A rational local energy for a Morse-like well

(a) A particle on the line has H = −d²/dx² + V with V = (1/4)e^(−3x) − 2e^(−2x) (ħ²/2m = 1). E₀ is its lowest energy. Bound E₀ by Barta's inequality, with a polynomial factor in the positive function, and by a trial state.
(b) As in (a), with V = (1/2)e^(−3x) − 2e^(−2x).

Bounds are rounded outwards (lower ones down, upper ones up). Gaps and percentages come from the rounded numbers as printed.

(a) Put y = e^(−x) > 0, so that y′ = −y and V = y³/4 − 2y².

If ψ > 0 and U = Hψ/ψ, the energy of any gψ is ∫ψ²(g′² + Ug²), so E₀ ≥ inf U.

Take ψ = φ = y^(15/4) e^(−3y/4). Then
  ψ′/φ = 3y/4 − 15/4
  ψ″/φ = 9y²/16 − 51y/8 + 225/16
  U = y³/4 − 41y²/16 + 51y/8 − 225/16
  U + 121/8 = y³/4 − 41y²/16 + 51y/8 + 17/16 = (y − 26/5)²(y/4 + 3/80) + y/200 + 97/2000 ≥ 0
so E₀ ≥ −121/8 > −15.13.

Take ψ = (1 − 5y/8 + 3y²/16)φ with φ = y^(7/2) e^(−5y/4). It is positive, as 3y²/16 − 5y/8 + 1 = (3/16)(y − 5/3)² + 23/48. Then
  ψ′/φ = 15y³/64 − 29y²/16 + 65y/16 − 7/2
  ψ″/φ = 75y⁴/256 − 485y³/128 + 963y²/64 − 725y/32 + 49/4
  U = (3y⁵/64 − 211y⁴/256 + 677y³/128 − 1091y²/64 + 725y/32 − 49/4)/(1 − 5y/8 + 3y²/16)
  (3y² − 10y + 16)(U + 207/16) = 3y⁵/4 − 211y⁴/16 + 677y³/8 − 3743y²/16 + 1865y/8 + 11 = y(y − 17/3)²[(3/4)(y − 25/8)² + 71/768] + (23/36)(y − 4)² + 17y/216 + 7/9 ≥ 0
so E₀ ≥ −207/16 > −12.94.

Upper bound. The mean energy of any trial state is at least E₀. Take ψ = φ = y⁶ e^(−4y/3), so that ψ′/φ = 4y/3 − 6. Averaging over the normalized φ², ⟨yⁿ⁺¹⟩/⟨yⁿ⟩ = 3(n + 12)/8, so ⟨y⟩ = 9/2, ⟨y²⟩ = 351/16 and ⟨y³⟩ = 7371/64. Then
  kinetic = ⟨16y²/9 − 16y + 36⟩ = 39 − 72 + 36 = 3
  potential = ⟨y³/4 − 2y²⟩ = 7371/256 − 351/8 = −3861/256
and E₀ ≤ 3 − 3861/256 = −3093/256 < −12.08.

So −12.94 ≤ E₀ ≤ −12.08, a gap of 13% of the zero-point energy (6.81). Numerically (uncertified) E₀ ≈ −12.148. On the same scale the lower bounds −15.13 and −12.94 miss it by 44% and 12%, and the upper by 1.0%.

(b) Put y = e^(−x) > 0, so that y′ = −y and V = y³/2 − 2y².

Take ψ = φ = y^(5/3) e^(−2y/3). Then
  ψ′/φ = 2y/3 − 5/3
  ψ″/φ = 4y²/9 − 26y/9 + 25/9
  U = y³/2 − 22y²/9 + 26y/9 − 25/9
  U + 25/8 = y³/2 − 22y²/9 + 26y/9 + 25/72 = (y − 5/2)²(y/2 + 1/18) + y/24 ≥ 0
so E₀ ≥ −25/8 > −3.13.

Take ψ = (1 + 3y/2)φ with φ = y^(3/2) e^(−y). Then
  ψ′/φ = 3y²/2 − 11y/4 − 3/2
  ψ″/φ = 3y³/2 − 8y² + 43y/8 + 9/4
  U = (3y⁴/4 − 4y³ + 6y² − 43y/8 − 9/4)/(1 + 3y/2)
  (3y + 2)(U + 5/2) = 3y⁴/2 − 8y³ + 12y² − 13y/4 + 1/2 = (3/2)(y² − 8y/3 + 1/3)² + (1/3)(y − 1)² + y/12 ≥ 0
so E₀ ≥ −5/2 = −2.5.

Take ψ = (1 + 2y/25 + y²)φ with φ = y^(13/10) e^(−7y/5). Then
  ψ′/φ = 7y³/5 − 797y²/250 + 152y/125 − 13/10
  ψ″/φ = 49y⁴/25 − 6552y³/625 + 30557y²/2500 − 5771y/1250 + 169/100
  U = (y⁵/2 − 98y⁴/25 + 13529y³/1250 − 35557y²/2500 + 5771y/1250 − 169/100)/(1 + 2y/25 + y²)
  (25y² + 2y + 25)(U + 97/50) = 25y⁵/2 − 98y⁴ + 13529y³/50 − 30707y²/100 + 1193y/10 + 25/4 = (y − 14/5)²[(25/2)y(y − 28/25)² + y/10 + 625/784] + 2039y²/98000 + 859y/17500 ≥ 0
so E₀ ≥ −97/50 = −1.94.

Upper bound. Take ψ = φ = y^(8/3) e^(−4y/3), so that ψ′/φ = 4y/3 − 8/3. Averaging over the normalized φ², ⟨yⁿ⁺¹⟩/⟨yⁿ⟩ = (3n + 16)/8, so ⟨y⟩ = 2, ⟨y²⟩ = 19/4 and ⟨y³⟩ = 209/16. Then
  kinetic = ⟨16y²/9 − 64y/9 + 64/9⟩ = 76/9 − 128/9 + 64/9 = 4/3
  potential = ⟨y³/2 − 2y²⟩ = 209/32 − 19/2 = −95/32
and E₀ ≤ 4/3 − 95/32 = −157/96 < −1.63.

So −1.94 ≤ E₀ ≤ −1.63, a gap of 18% of the binding energy. Numerically (uncertified) E₀ ≈ −1.703. On the same scale the lower bounds −3.13, −2.50 and −1.94 miss it by 84%, 47% and 14%, and the upper by 4.3%.